Stability against breakup of charges (+2, −1, −1, −1) of masses (2, 1, 1, 1)

Four point charges move in continuous three-dimensional space, with H = Σ pᵢ²/2mᵢ + Σᵢ<ⱼ qᵢqⱼ/rᵢⱼ and ħ = 1. Particles 1 to 4 have charges +2, −1, −1, −1 and masses 2, 1, 1, 1. E is the bottom of the spectrum, at zero total momentum. No exclusion principle is imposed, as if identical particles were bosons or all had different internal states. Labels such as 12 name groups of particles. Is there a bound state, and by how much?

All bounds are rounded outwards (lower ones down, upper ones up), with T and the required −V rounded up. Percentages come from the printed numbers and, except the first trial function's, are rounded down.

By the HVZ theorem the continuum starts at the lowest breakup into two fragments. A trial energy proves binding only against lower bounds on those. A fragment with no attraction counts as 0, and a pair with attraction −g/r and ν = 1/mᵢ + 1/mⱼ has −g²/(2ν). Triples are bounded below by a verified local energy (Barta) or by their pairs. Upper bounds come from Gaussians or from their own breakups. Rounded outwards:
12, 13, 14: g = 2, ν = 1.5, energy [−1.33334, −1.33333]
123, 124, 134: [−1.93755, −1.93433], at least 45% below its pair 12

The breakups, up to symmetry, are:
fragments | their charges | energy
123 + 4 | 0, −1 | [−1.93755, −1.93433]
12 + 34 | +1, −2 | [−1.33334, −1.33333]
234 + 1 | −3, +2 | 0
The lowest is 123 + 4.

A first trial function is exp(−Σ aᵢⱼrᵢⱼ²), with a₁₂ = a₁₃ = a₁₄ = 0.21 and the rest zero. Its kinetic energy is (3/2)Σaν ≈ (3/2)(3 × 0.21 × 1.5) ≈ 1.418. Each ⟨1/r⟩ is √(8/(πΩ)), where Ω is the pair's resistance in a network of conductances aᵢⱼ: Ω₁₂ = Ω₁₃ = Ω₁₄ = 4.762, Ω₂₃ = Ω₂₄ = Ω₃₄ = 9.524. The potential energy is −6 × 0.7313 + 3 × 0.5171 ≈ −2.837. The total, about −1.419, is 27% short of −1.93755.

Sums of such Gaussians, symmetrized and with every aᵢⱼ locally optimized as a random search adds terms, under a growing cap on their widths, give in ball arithmetic the upper bounds U. Margins are relative, and rounded down.
Gaussians | U | margin below −1.93755 | below −1.93433 (no proof) | seconds
1 | −1.787 | −7.78% | −7.62% | 0.03
3 | −1.984 | 2.39% | 2.56% | 0.09
8 | −2.013 | 3.89% | 4.06% | 0.3
20 | −2.01910 | 4.20% | 4.38% | 1.5
60 | −2.02005 | 4.25% | 4.43% | 3.7
200 | −2.02009 | 4.26% | 4.43% | 19

U first passes −1.93755 with three Gaussians. The system is bound, by at least 0.0825. A separate splitting of H into triples gives E ≥ −2.1176, so the binding energy is at most 0.184.

In the last trial state (⟨1/r⟩ is rounded so as to raise the energy, and ⟨r⟩ is uncertified):
pairs | qᵢqⱼ | ⟨1/r⟩ | ⟨r⟩ | ⟨r⟩ of the pair alone
12, 13, 14 | −2 | 0.91732 | 1.93 | 1.13
23, 24, 34 | +1 | 0.48792 | 2.92 | –
Its potential energy is thus V ≤ −4.0401, and its kinetic energy is found to be T ≤ 1.3005/m₁ + 0.45662/m₂ + 0.45662/m₃ + 0.45662/m₄. For other masses the same state, best dilated, gives E ≤ −V²/(4T). That proves binding if it's below each breakup whose fragments don't have opposite charges, since a 1/r tail binds any that do. For a fragment of three or more, lighter particles keep the lower bound, and ones f times as heavy at worst multiply it by f. For example:
change | T | E ≤ | those breakups ≥ | verdict
m₁ × 0.5 | 2.6704 | −1.5280 | −1.9376 (123 + 4) | undecided
m₁ × 0.9 | 2.0924 | −1.9502 | −1.9376 (123 + 4) | bound
m₁ × 1.1 | 1.9610 | −2.0808 | −2.1314 (123 + 4) | undecided
m₁ × 2 | 1.6950 | −2.4074 | −3.8751 (123 + 4) | undecided
m₂ × 0.5 | 2.4768 | −1.6475 | −1.9376 (123 + 4) | undecided
m₂ × 0.9 | 2.0709 | −1.9704 | −1.9376 (123 + 4) | bound
m₂ × 1.1 | 1.9786 | −2.0623 | −2.1314 (123 + 4) | undecided
m₂ × 2 | 1.7918 | −2.2773 | −3.8751 (123 + 4) | undecided
m₂, m₃ and m₄ × 0.5 | 3.3900 | −1.2037 | −1.9376 (123 + 4) | undecided
m₂, m₃ and m₄ × 0.9 | 2.1724 | −1.8783 | −1.9376 (123 + 4) | undecided
m₂, m₃ and m₄ × 1.1 | 1.8956 | −2.1526 | −2.1314 (123 + 4) | bound
m₂, m₃ and m₄ × 2 | 1.3352 | −3.0561 | −3.8751 (123 + 4) | undecided
At the original masses it's enough that −V ≥ 3.9569 > √(4 × 2.0202 × 1.93755). The repulsions add up to at most 1.464 and can only raise thresholds, so they could all be 5.6% stronger.

Suppose that only one level of the trial state's symmetry lay below ρ = −1.93755, which isn't proved. With the state's variance of 0.0286 and ρ − U ≥ 0.0825, Temple's inequality would give E ≥ −2.02009208 − 0.0286/0.0825 ≥ −2.367, no better than −2.1176. A further calculation, which weights the residual by the inverse kinetic energy (Lehmann and Goerisch), would give −2.0201208. Without the hypothesis, this shows only that some level lies between that value and ρ.